Building the Kantorovich potential of four atoms on 10 sites of a square lattice

A finite lattice model has four atoms, at most one per site. The sites are A (1,0), B (2,0), C (1,1), D (2,1), E (3,1), F (0,2), G (1,2), H (2,2), J (3,2), K (1,3):

    A B
    C D E
  F G H J
    K

The soft-core pair energy 200/(1 + r⁶/8) is rounded to w = 178, 100, 22, 12, 3, 2, 2 at squared distances r² = 1, 2, 4, 5, 8, 9, 10. The mean occupations are ρ = A 0.3, B 0.4, C 0.3, D 0.5, E 0.9, F 0.2, G 0.3, H 0.4, J 0.5, K 0.2. A plan is a mixture of configurations (lists of occupied sites) with these means, and V is the least mean repulsion of any plan. No quantum state with these occupations has less.

The pair energies are
    B   C   D   E   F   G   H   J   K
A 178 178 100  12  12  22  12   3   2
B     100 178 100   3  12  22  12   2
C         178  22 100 178 100  12  22
D             178  12 100 178 100  12
E                   2  12 100 178   3
F                     178  22   2 100
G                         178  22 178
H                             178 100
J                                  12

Given any potential u on the sites, call a configuration's repulsion minus its sum of u its net energy. If c is the lowest of the 210 net energies, averaging gives V ≥ c + Σ u_i ρ_i. Start from u = 0. The lowest configurations are AEFK, AFJK, BFJK, so V ≥ c = 12 + 12 + 2 + 2 + 3 + 100 = 131.

If every lowest configuration has at most k atoms in a set S, but ρ(S) > k, raising u on S by δ gains δ(ρ(S) − k), until a fuller configuration ties. Each step scans many sets for an S with a large gain. It lists the configurations that are lowest, then one that ties with them soonest and its present net energy.
1. S = CDEG has ρ = 2 but gets at most 1 from AEFK, AFJK, BFJK. AEGK has 2 there, at 229, so δ = 98. Now u = (0, 0, 98, 98, 98, 0, 98, 0, 0, 0), c = 33, V ≥ 229.
2. S = BDGH has ρ = 1.6 but gets at most 1 from AEFK, AEGK. BEFG has 2 there, at 307 − 98 − 98 = 111, so δ = 78. Now u = (0, 78, 98, 176, 98, 0, 176, 78, 0, 0), c = −45, V ≥ 275.8.
3. S = DEHJK has ρ = 2.5 but gets at most 2 from AEGK, BEFG, BEGK. ADEK has 3 there, at 307 − 176 − 98 = 33, so δ = 78. Now u = (0, 78, 98, 254, 176, 0, 176, 156, 78, 78), c = −201, V ≥ 314.8.
4. S = ABCDEHJ has ρ = 3.3 but gets at most 3 from ADEK, AEGK, BEGK, DEFK, DEGK. BCEH has 4 there, at 444 − 78 − 98 − 176 − 156 = −64, so δ = 137. Now u = (137, 215, 235, 391, 313, 0, 176, 293, 215, 78), c = −612, V ≥ 355.9.
5. S = DEHJ has ρ = 2.3 but gets 2 from ADEK, BCEH. ADEH has 3 there, at 580 − 137 − 391 − 313 − 293 = −554, so δ = 58. Now u = (137, 215, 235, 449, 371, 0, 176, 351, 273, 78), c = −728, V ≥ 373.3.
6. S = BDEFJ has ρ = 2.5 but gets 2 from ADEH, ADEK, BCEH. BDJK has 3 there, at 316 − 215 − 449 − 273 − 78 = −699, so δ = 29. Now u = (137, 244, 235, 478, 400, 29, 176, 351, 302, 78), c = −786, V ≥ 387.8.
7. S = ACFJ has ρ = 1.3 but gets 1 from ADEH, ADEK, BCEH, BDJK, BEGJ. ADJK has 2 there, at 229 − 137 − 478 − 302 − 78 = −766, so δ = 20. Now u = (157, 244, 255, 478, 400, 49, 176, 351, 322, 78), c = −806, V ≥ 393.8.
8. S = CDFG has ρ = 1.3 but gets 1 from ADEH, ADEK, ADJK, AEGJ, BCEH, BDJK, BEGJ, CEJK. CDJK has 2 there, at 336 − 255 − 478 − 322 − 78 = −797, so δ = 9. Now u = (157, 244, 264, 487, 400, 58, 185, 351, 322, 78), c = −815, V ≥ 396.5.
9. S = F has ρ = 0.2 but gets none from ADEH, ADEK, ADJK, AEGJ, BCEH, BDJK, BEGJ, CDJK, CEJK. AEFH has 1 there, at 160 − 157 − 400 − 58 − 351 = −806, so δ = 9. Now u = (157, 244, 264, 487, 400, 67, 185, 351, 322, 78), c = −815, V ≥ 398.3.
10. S = DEFJ has ρ = 2.1 but gets at most 2 from ADEH, ADEK, ADJK, AEFH, AEGJ, BCEH, BDJK, BEGJ, CDJK, CEJK. BDFJ has 3 there, at 307 − 244 − 487 − 67 − 322 = −813, so δ = 2. Now u = (157, 244, 264, 489, 402, 69, 185, 351, 324, 78), c = −819, V ≥ 398.5.
11. S = BCH has ρ = 1.1 but gets at most 1 from ADEH, ADEK, ADJK, AEFH, AEGJ, BDFJ, BDJK, BEGJ, CDJK, CEJK, DEFH. BCEH has 3 there, at 444 − 244 − 264 − 402 − 351 = −817, so δ = 2/2 = 1. Now u = (157, 245, 265, 489, 402, 69, 185, 352, 324, 78), c = −820, V ≥ 398.6.
12. S = ABCDEFGK has ρ = 3.1 but gets 3 from ADEH, AEFH, BCEH, BDFJ, BDJK, BEGJ, CDJK, CEJK, DEFH. ADEK has 4 there, at 307 − 157 − 489 − 402 − 78 = −819, so δ = 1. Now u = (158, 246, 266, 490, 403, 70, 186, 352, 324, 79), c = −823, V ≥ 398.7.

No set is short now, yet the lowest configurations still can't be mixed into ρ. Maximizing over all potentials at once, a linear program, gives u = (158, 245, 267, 490, 403, 70, 186, 351, 324, 77), c = −822 and V ≥ 398.8. Its lowest configurations do yield a plan, which attains that bound:
probability | configuration | repulsion | sum of u
0.2 | ADEH | 100 + 12 + 12 + 178 + 178 + 100 = 580 | 1402
0.2 | BEGJ | 100 + 12 + 12 + 12 + 178 + 22 = 336 | 1158
0.1 | AEGJ | 12 + 22 + 3 + 12 + 178 + 22 = 249 | 1071
0.1 | BCEH | 100 + 100 + 22 + 22 + 100 + 100 = 444 | 1266
0.1 | BDFJ | 178 + 3 + 12 + 12 + 100 + 2 = 307 | 1129
0.1 | CDEK | 178 + 22 + 22 + 178 + 12 + 3 = 415 | 1237
0.1 | CEJK | 22 + 12 + 22 + 178 + 3 + 12 = 249 | 1071
0.1 | DEFH | 178 + 12 + 178 + 2 + 100 + 22 = 492 | 1314
Hence V = 0.2·580 + 0.2·336 + 0.1·249 + 0.1·444 + 0.1·307 + 0.1·415 + 0.1·249 + 0.1·492 = 398.8, which is 197.79 below the mean field, Σ_{i<j} w_ij ρ_i ρ_j = 596.59. Relative to that 197.79, the gap was 135% initially, 42% after step 3, 5.6% after step 6, 0.25% after step 9 and 0.051% after step 12.

A state with this density exceeds V by its mean net energy above c. The next configurations are ADEK (1 above), BDGJ (1 above), ADJK (2 above), BDJK (2 above), BEFH (2 above) and CDEJ (6 above). So any state with this density, quantum or classical, whose repulsion is at most 398.9 has at least 90% of its probability on the ten lowest ones.